Gap at charge neutrality of a Dirac cone in a rectangular superlattice with plane group pg

In the infinite plane, H = σ·p + U + mσz with p = −i∇ and

U = −0.3 C₃
m = 0.3 + 0.3 C₁ − 0.3 C₂
C₁ = cos x
C₂ = sin x sin y
C₃ = sin 2y

The coordinates are the phases of the reciprocal basis vectors b₁ and b₂, the second anticlockwise of the first, and energies are in units of ħ|b₁| times the cone's velocity. Reciprocal vectors G = (h, j) have integer entries, and |G|² = h² + 0.5j². Number the bands in order as …, −1, 1, …, continuing from the bare cones. Bound Δ = min E₁(k) − max E₋₁(k). Γ is the point k = 0.

Bounds, including those on ‖W‖ and |k| below, are rounded outwards (lower ones down, upper ones up). Percentages and bounds on Δ come from the printed numbers.

Subdivision bounds the two entries of W = U + mσz: −0.38 ≤ 0.3 + 0.3 C₁ − 0.3 C₂ − 0.3 C₃ ≤ 0.98 and −0.98 ≤ −0.3 − 0.3 C₁ + 0.3 C₂ − 0.3 C₃ ≤ 0.38. So ‖W‖ ≤ 0.98.

H has no lowest level, so a truncated matrix A gives no bound by itself. In the window |E| < 0.61, and for |k| ≤ 0.613, an omitted wave keeps a margin d = |G| − 0.613 − 0.98 − 0.61. If every d is positive, the omitted block of H − E has an inverse between ±1/d, even while W is being switched on. So by the Schur complement, with N states kept, bands −1 and 1 lie between levels N/2 and N/2 + 1 of A − R and the same levels of A + R, where R = Σ W|p⟩⟨p|W/d over the omitted states. A bound counts only if it falls inside the window. Where a coarse search puts the edges:

states | least d | E₋₁ at (0, 0), in A | certified | E₁ at (0, 0), in A | certified
22 | (√3 − 0.613) − 1.59 ≈ −0.47 | −0.2552 | no bound | 0.2552 | no bound
46 | (√5.5 − 0.613) − 1.59 ≈ 0.14 | −0.2558 | [−0.2596, −0.2509] | 0.2558 | [0.2509, 0.2596]
94 | (√11 − 0.613) − 1.59 ≈ 1.11 | −0.25567 | [−0.25568, −0.25566] | 0.25567 | [0.25566, 0.25568]

In A, E₋₁ is too low with 46 states and too high with 22 states, and E₁ is too low with 22 states and too high with 46 states. The lattice's symmetries, with the spin turned to match and time reversed for each reflection, leave 1/2 of the zone, a quadrilateral with corners X = (1/2, 0), X′ = (−1/2, 0), S = (1/2, 1/2) and S′ = (−1/2, 1/2).

k | bare cones | E₋₁ | E₁
(0, 0) | 0, 0 | [−0.256, −0.255] | [0.255, 0.256]
(0, 1/2) | −0.35, 0.35 | [−0.431, −0.430] | [0.430, 0.431]
X | −0.50, 0.50 | [−0.411, −0.410] | [0.410, 0.411]
S | −0.61, 0.61 | [−0.527, −0.526] | [0.526, 0.527]

A is affine in k. On a triangle, the top Ritz value of A + R in the centre's states up to band −1 is convex, and so greatest at a corner. Six triangles give E₋₁ ≤ −0.216, as the worst cell keeps the better bound that the same test gave on a larger cell, from which it was cut:

corners | top Ritz value there | bound kept from a larger cell
(0, 0), X′, (0, 1/4) | −0.216, −0.349, −0.250 | –
(0, 1/4), X′, S′ | −0.219, −0.365, −0.488 | –
(0, 1/4), S, S′ | −0.299, −0.369, −0.369 | –
(1/4, 1/8), (0, 0), (0, 1/4) | −0.306, −0.233, −0.287 | –
X, (0, 0), (1/4, 1/8) | −0.384, −0.190, −0.331 | −0.216 on X, (0, 0), (0, 1/4)
X, S, (0, 1/4) | −0.364, −0.488, −0.219 | –

For E₁, add to A − R a large multiple of the projector on the centre's states up to band −1. By its rank, the least eigenvalue is still at most the level that bounds E₁. That is concave, and so least at a corner. Six triangles give E₁ ≥ 0.216, as the worst cell keeps the better bound that the same test gave on a larger cell, from which it was cut:

corners | least eigenvalue there | bound kept from a larger cell
(0, 0), X′, (0, 1/4) | 0.216, 0.348, 0.249 | –
(0, 1/4), X′, S′ | 0.218, 0.364, 0.487 | –
(0, 1/4), S, S′ | 0.299, 0.366, 0.366 | –
(1/4, 1/8), (0, 0), (0, 1/4) | 0.306, 0.233, 0.287 | –
X, (0, 0), (1/4, 1/8) | 0.383, 0.190, 0.331 | 0.216 on X, (0, 0), (0, 1/4)
X, S, (0, 1/4) | 0.364, 0.487, 0.218 | –

Conversely, E₋₁ ≥ −0.255675 at Γ and E₁ ≤ 0.255675 there too, so Δ ≤ 0.511350. The slack is the distance to that, as a share of its size. Now bisect the worst cell repeatedly, each half keeping its parent's bound if that is better.

triangles | max E₋₁ ≤ | min E₁ ≥ | Δ ≥ | slack | time
6 + 6 | −0.216 | 0.216 | 0.432 | 16% | 0.2 s
24 + 24 | −0.245 | 0.245 | 0.490 | 4.2% | 0.99 s
100 + 100 | −0.255659 | 0.255659 | 0.511318 | 0.0063% | 4.0 s

So 0.511318 ≤ Δ ≤ 0.511350. Discarding the cells whose bounds rule them out puts the maximum within 0.0083 of Γ and the minimum within 0.0083 of Γ, up to symmetry.